Freezing one spin at a time: a lower bound for the dication of 1,4-naphthoquinodimethane in the Hubbard model

The neutral parent is C₁₂H₁₀, with the SMILES C=C1C=CC(=C)C2=CC=CC=C12. Its 12 carbons, numbered in that order, have one π orbital each, and the 13 bonds are 1–2–3–4–5–6, 7–8–9–10–11–12, 2–12, 5–7 and 7–12. The Hamiltonian is H = −t Σ hᵢⱼ + U Σ nᵢ↑nᵢ↓, where hᵢⱼ = Σσ (c†ᵢσ cⱼσ + h.c.) hops along a bond. Here t = 1 and U = 2, so energies are in units of t.

We bound E₀, the lowest energy of this finite lattice model with 10 π electrons, from below using only 12×12 matrices.

Bounds are rounded outwards (lower ones down, upper ones up), unless marked “about”. Gaps and percentages come from the printed numbers.

The Hückel levels are ±2.393, ±1.698, ±1.587, ±1, ±0.863 and ±0.359, so 10 free electrons close a shell below a gap of 0.504. Minimizing the one-body part and the interaction separately gives about −15.08. From above, the best determinant found, which breaks spin symmetry with |n↑ − n↓| up to 0.31, gives −10.741 and a Lanczos vector of spin 0 over 627,264 determinants gives E₀ ≤ −11.421, a correlation energy of 0.680.

Every multiplet has a state with five electrons of each spin. Write H = H↑ + H↓, where H↑ has the up spins' one-body terms and half of the interaction. The down electrons don't move in H↑ (a Falicov–Kimball model), so its minimum is found by freezing them on five atoms, raising those by 1, and filling the lowest five levels. H↓ has the same minimum. There are 792 patterns, in 396 symmetry classes, and all were bounded in interval arithmetic in 0.03 s. These are the lowest eight and the highest two. A bond is cut if just one of its ends holds a frozen electron.

frozen on | equivalent patterns | bonds cut | moving electrons there | energy ≥
{1, 3, 4, 6, 8} | 2 | 6 | 1.09 | −6.1672
{1, 3, 4, 6, 9} | 2 | 6 | 1.10 | −6.1648
{1, 3, 4, 6, 7} | 2 | 7 | 1.11 | −6.1570
{1, 3, 6, 8, 10} | 2 | 8 | 1.06 | −6.1530
{1, 4, 6, 7, 11} | 2 | 9 | 1.08 | −6.1445
{1, 4, 6, 7, 9} | 2 | 9 | 1.09 | −6.1441
{1, 3, 5, 6, 8} | 2 | 7 | 1.08 | −6.1410
{1, 2, 4, 6, 9} | 2 | 7 | 1.10 | −6.1332
{2, 7, 8, 11, 12} | 2 | 5 | 1.71 | −5.4648
{2, 8, 9, 10, 11} | 2 | 5 | 1.46 | −5.4601

With {1, 3, 4, 6, 8} frozen, the filled levels are −2.233, −1.474, −1.321, −0.647 and −0.492, and the next is 0.484. Before rounding, the filled levels add up to the table's first energy, so E₀ ≥ 2×(−6.1672) = −12.3344. That closes 75% of the distance from −15.08 to the upper bound and leaves 134% of the correlation energy.

Nothing yet makes the frozen and the moving electrons share one density, as the two spins do at Sᶻ = 0 in any multiplet. Adding Σ wᵢ(nᵢ↑ − nᵢ↓) to H↑ and subtracting it from H↓ leaves H unchanged, and keeps the halves mirror images. A moving electron now pays wᵢ and a frozen one −wᵢ. The table gives mean densities per spin and atom for the pattern above, each rounded on its own, and tuned values of w, with w₁ = 0.

equivalent atoms | frozen | moving | trial state | w
1, 6 | 1 | 0.13 | 0.29 | 0
2, 5 | 0 | 0.59 | 0.42 | 0.17
3, 4 | 1 | 0.26 | 0.41 | 0.16
7, 12 | 0 | 0.53 | 0.45 | 0.19
8, 11 | 1/2 | 0.44 | 0.47 | 0.17
9, 10 | 0 | 0.55 | 0.46 | 0.17

lowest patterns now | bonds cut | filled levels' sum ≥ | Σw over the pattern | energy ≥
{1, 2, 4, 7, 11} | 9 | −5.1868 | 0.69 | −5.8768
{3, 4, 7, 9, 11} | 9 | −5.0262 | 0.85 | −5.8762
{4, 7, 8, 10, 11} | 7 | −5.0130 | 0.86 | −5.8730
{3, 5, 6, 8, 10} | 8 | −5.2029 | 0.67 | −5.8729
{1, 4, 7, 9, 11} | 10 | −5.1816 | 0.69 | −5.8716
{1, 2, 4, 7, 9} | 9 | −5.1811 | 0.69 | −5.8711

So E₀ ≥ 2×(−5.8768) = −11.7536, and the gap shrinks by 64%, to 49% of the correlation energy. For other U and electron numbers N the same steps give:

U | N | a lowest pattern at w = 0 | bonds cut | E₀ ≥ | with tuned w | E₀ ≤ (determinant)
−4 | 10 | {2, 4, 7, 9, 11} | 12 | −28.006 | −27.847 | −25.618
0.5 | 10 | {1, 3, 4, 6, 7} | 7 | −14.286 | −14.052 | −13.979
4 | 10 | {1, 3, 6, 8, 10} | 8 | −10.646 | −9.957 | −7.544
8 | 10 | {1, 3, 6, 8, 10} | 8 | −8.947 | −8.301 | −5.227
16 | 10 | {1, 3, 8, 9, 10} | 5 | −7.807 | −7.363 | −4.324
2 | 8 | {1, 6, 8, 11} | 6 | −12.313 | −11.530 | −10.667
2 | 12 | {2, 4, 6, 7, 9, 11} | 13 | −11.219 | −11.219 | −9.901